Weighted clusters for the spin-1/2 J–Q model on a bond-depleted pyrochlore lattice, J = (0.5, 0.2, 1), Q = 2

Spins 1/2 sit on an infinite pyrochlore lattice with 1/4 of its bonds removed. Its 3D cell has eight sites (A1 to A3, B1, B2, C1 to C3), and A2(1,0,0) is A2 shifted by (1,0,0) cells. Each cell's 18 bonds form three symmetry classes:
class 1, J₁ = 0.5: A1–A2, A1–A2(1,0,0), A1–A3, A1–A3(0,1,0), A2–A3, A2–A3(−1,1,0) (making sheets)
class 2, J₂ = 0.2: A1–B1, A1–B2(0,1,0), A2–B1, A2–B2(−1,1,0), A3–B1, A3–B2 (making sheets)
class 3, J₃ = 1: B1–C1(1,0,1), B1–C2(0,0,1), B1–C3, B2–C1, B2–C2, B2–C3(0,−1,−1) (making sheets)
H = Σ J Sᵢ·Sⱼ − Q Σ R counts each bond once, with Q = 2 and ħ = 1. Each cell has a term R on the rings A1–A2–A3–B1, A1–A2–B1–A3, A1–A2(1,0,0)–A3(0,1,0)–B2(0,1,0), A1–A2(1,0,0)–B2(0,1,0)–A3(0,1,0), A1–A3–A2–B1 and A1–A3(0,1,0)–A2(1,0,0)–B2(0,1,0). On a ring 1–2–3–4, R = Π₁₂Π₃₄ + Π₁₄Π₂₃, with the singlet projector Πᵢⱼ = 1/4 − Sᵢ·Sⱼ. Bound the ground-state energy per site, e.

Bounds are rounded outwards (lower ones down, upper ones up). Unless stated otherwise, gaps and percentages come from the printed numbers.

Let c₁, c₂, c₃ be the means of ⟨S·S⟩ over each class and r that of ⟨R⟩ over the rings. Then e = 0.375 c₁ + 0.15 c₂ + 0.75 c₃ − 1.5 r. One bond has S·S = −3/4, 1/4 at total spin 0, 1, with levels −0.375, 0.125 in class 1; −0.15, 0.05 in class 2; −0.75, 0.25 in class 3. R lies between 0 and 3/2. Term by term, e ≥ −(3/4) × 0.375 − (3/4) × 0.15 − (3/4) × 0.75 − (3/4) × 3 > −3.2063.

Any state bounds e from above. These repeat a unit along the given cell vectors, perhaps with commuting or disjoint gates on top, so that interval arithmetic can evaluate them on the infinite lattice.
optimized unit | repeated by | e ≤
eight unentangled spins | (1,0,0) (0,1,0) (0,0,1) | −0.7312
one 16-site, one 4-site and four 1-site clusters | (2,−1,0) (1,0,1) (1,−2,0) | −1.0785
one 16-site, one 4-site and four 1-site clusters joined by five 4-site gates | (2,−1,0) (1,0,1) (1,−2,0) | −1.1112

For Anderson's cluster bound, spread one cell's total couplings, 3 for c₁, 1.2 for c₂, 6 for c₃ and −12 for r, over the matching terms in a cluster, to make an operator W. Averaged over its symmetry copies, ⟨W⟩ = 8e in the ground state, so e ≥ λ/8 for its lowest eigenvalue λ. The weights can be tuned, and other terms added with weights that cancel over equivalent places, since neither changes that average. These are six of 49 clusters tried with tuned weights, each the best trade-off of bound and simplicity in its size range, except V, picked as a weaker contrast:
I, a tetrahedron with three of its twelve neighbours: A1, A2, A3, B1, C1(1,0,1), A1(−1,0,0), A3(−1,1,0)
II, B1 with five of its six neighbours and three further sites: B1, A1, A2, A3, C3, C1(1,0,1), B2(0,1,0), A2(1,0,0), A3(0,1,0)
III, a class-2 bond with its eight neighbours and one further site: A1, B1, B2(0,1,0), C2(0,0,1), C2(0,1,0), A2, A3, A2(1,0,0), A3(0,1,0), C3, C1(1,0,1)
IV, A1 with its six neighbours and six further sites: A1, B1, B2(0,1,0), C2(0,1,0), C2(0,0,1), A2, A3, A2(1,0,0), A3(0,1,0), C3, C1(0,1,0), C3(0,0,−1), C1(1,0,1)
V, B1 with its six neighbours and six further sites: B1, A1, A2, A3, C3, C2(0,0,1), C1(1,0,1), A1(−1,0,0), A1(0,−1,0), A2(1,0,0), A3(0,1,0), A2(1,−1,0), A3(−1,1,0)
VI, A1 with its six neighbours and eight further sites: A1, B1, B2(0,1,0), C2(0,1,0), C2(0,0,1), B2(0,0,1), B1(0,1,−1), A2, A3, A2(1,0,0), A3(0,1,0), C3, C1(0,1,0), C3(0,0,−1), C1(1,0,1)

The table has certified lower bounds on e, with the number of free weights in brackets. The gap is from a row's best bound to the best trial state's energy, relative to 0.9237, that state's depth below the infinite-temperature energy −0.1875.
cluster | sites | bonds by class | equal weights | tuned weights | added pair terms | added four-site terms | gap | seconds
I | 7 | 6+3+1 | −1.7151 | −1.5632 (4) | none free | −1.5398 (8) | 46% | <0.1
II | 9 | 6+6+2 | −1.5405 | −1.3593 (7) | −1.3553 (9) | −1.3509 (39) | 26% | 0.5
III | 11 | 6+6+4 | −1.4578 | −1.3230 (9) | −1.3135 (18) | −1.3050 (148) | 21% | 23
IV | 13 | 6+6+6 | −1.4288 | −1.3158 (3) | −1.3071 (7) | not run | 21% | 0.5
V | 13 | 12+3+3 | −1.6713 | −1.4650 (2) | none free | −1.4341 (5) | 35% | 1
VI | 15 | 6+6+8 | −1.4960 | −1.3156 (4) | −1.3071 (8) | not run | 21% | 9
On III, tuned weights close 39% of the gap from −1.4578, added pair terms 2.7% and added four-site terms 2.5%. The 11 sites of III beat the 13 of V by 0.1291.

Number the sites of IV from 1 to 13. Each row's terms share its weight evenly.
for | terms | equal weight | mean in a ground state of that W | tuned weight
c₁ | 1–6, 1–7, 1–8, 1–9 | 2 | 0.000 | 7
c₁ | 6–7, 8–9 | 1 | −0.750 | −4
c₂ | 1–2, 1–3 | 0.4 | −0.489 | 5.7
c₂ | 2–6, 2–7, 3–8, 3–9 | 0.8 | 0.000 | −4.5
c₃ | 2–5, 3–4 | 2 | −0.270 | 2
c₃ | 2–10, 2–13, 3–11, 3–12 | 4 | −0.270 | 4
r | 1–6–2–7, 1–6–7–2, 1–7–6–2, 1–8–3–9, 1–8–9–3, 1–9–8–3 | −12 | 0.739 | −12
Equal weights let c₁ be −0.750 on 6–7 but 0.000 on the equivalent 1–6. Tuning gives these two terms the weights −2.0 and 1.8, and both means become −0.179 in a mixture of the tuned W's lowest states. For total Sᶻ = 1/2, 3/2, 5/2, 7/2, 9/2, W's lowest levels are −10.5272, −10.5181, −10.5181, −10.5181, −8.0264, and no other sector goes below the least of them. With these rounded weights, interval Cholesky factorization proves W ≥ −10.5273, so e ≥ −1.3160. The table's −1.3158 comes from a separate certificate, with the weights tuned to seven decimals.

That optimum still tells apart operators that the lattice makes equivalent. Added terms equalize the sets (a) and (b) in turn, each the best of up to four tried, using three of the four further free weights.
set | added terms | mean just before its turn | weight
(a) | S·S on 1–10, 1–11, 1–12, 1–13 | 0.029 | −0.88
(a) | S·S on 4–8, 4–9, 5–6, 5–7 | 0.110 | 0.44
(a) | S·S on 6–10, 7–13, 8–12, 9–11 | 0.110 | 0.44
(b) | S·S on 1–4, 1–5 | 0.067 | −0.44
(b) | S·S on 6–13, 7–10, 8–11, 9–12 | 0.084 | 0.44
The seven earlier weights are now 6.92, −3.92, 5.04, −3.84, 2, 4, −12. With this rounding, W ≥ −10.4594, so e ≥ −1.3075, a gain of 0.0085. With unrounded weights, the two steps bring 94% and 6% of the gain. The table's −1.3071 comes from a separate certificate, with all seven free weights tuned to seven decimals.

The best lower bound is the table's entry for III with added four-site terms, whose certificate isn't printed. So −1.3050 ≤ e ≤ −1.1112, which is 0.3800 to 0.5738 below the unentangled state's −0.7312.
uncertified mean | optimum of cluster III | best trial state | difference × coefficient in e
c₁ | −0.1816 | −0.1434 | 0.0143
c₂ | −0.1794 | −0.1525 | 0.0040
c₃ | −0.2920 | −0.2636 | 0.0213
r | 0.6606 | 0.5579 | 0.1541
The last column adds up to 0.1937, which differs from cluster III's gap of 0.1938 owing to rounding.

Retuning cluster IV, without added terms, at other values of Q gives these bounds, beside its uncertified means:
Q | e ≥ | c₁ | c₂ | c₃ | r
0.5 | −0.5971 | −0.22 | −0.12 | −0.37 | 0.57
1 | −0.8259 | −0.20 | −0.16 | −0.34 | 0.63
1.5 | −1.0682 | −0.19 | −0.17 | −0.31 | 0.66
2.5 | −1.5658 | −0.17 | −0.19 | −0.29 | 0.67
3 | −1.8173 | −0.17 | −0.19 | −0.28 | 0.67
4 | −2.3225 | −0.17 | −0.20 | −0.27 | 0.68
Used as a trial state at another Q, the original ground state has energy e + (−0.75 r)(Q − 2), which can't be below that row's bound. Since e ≤ −1.1112, Q = 4 gives r ≤ (−2.3225 + 1.1112)/(−1.5) ≤ 0.808 and Q = 0.5 gives r ≥ (−0.5971 + 1.1112)/1.125 ≥ 0.456.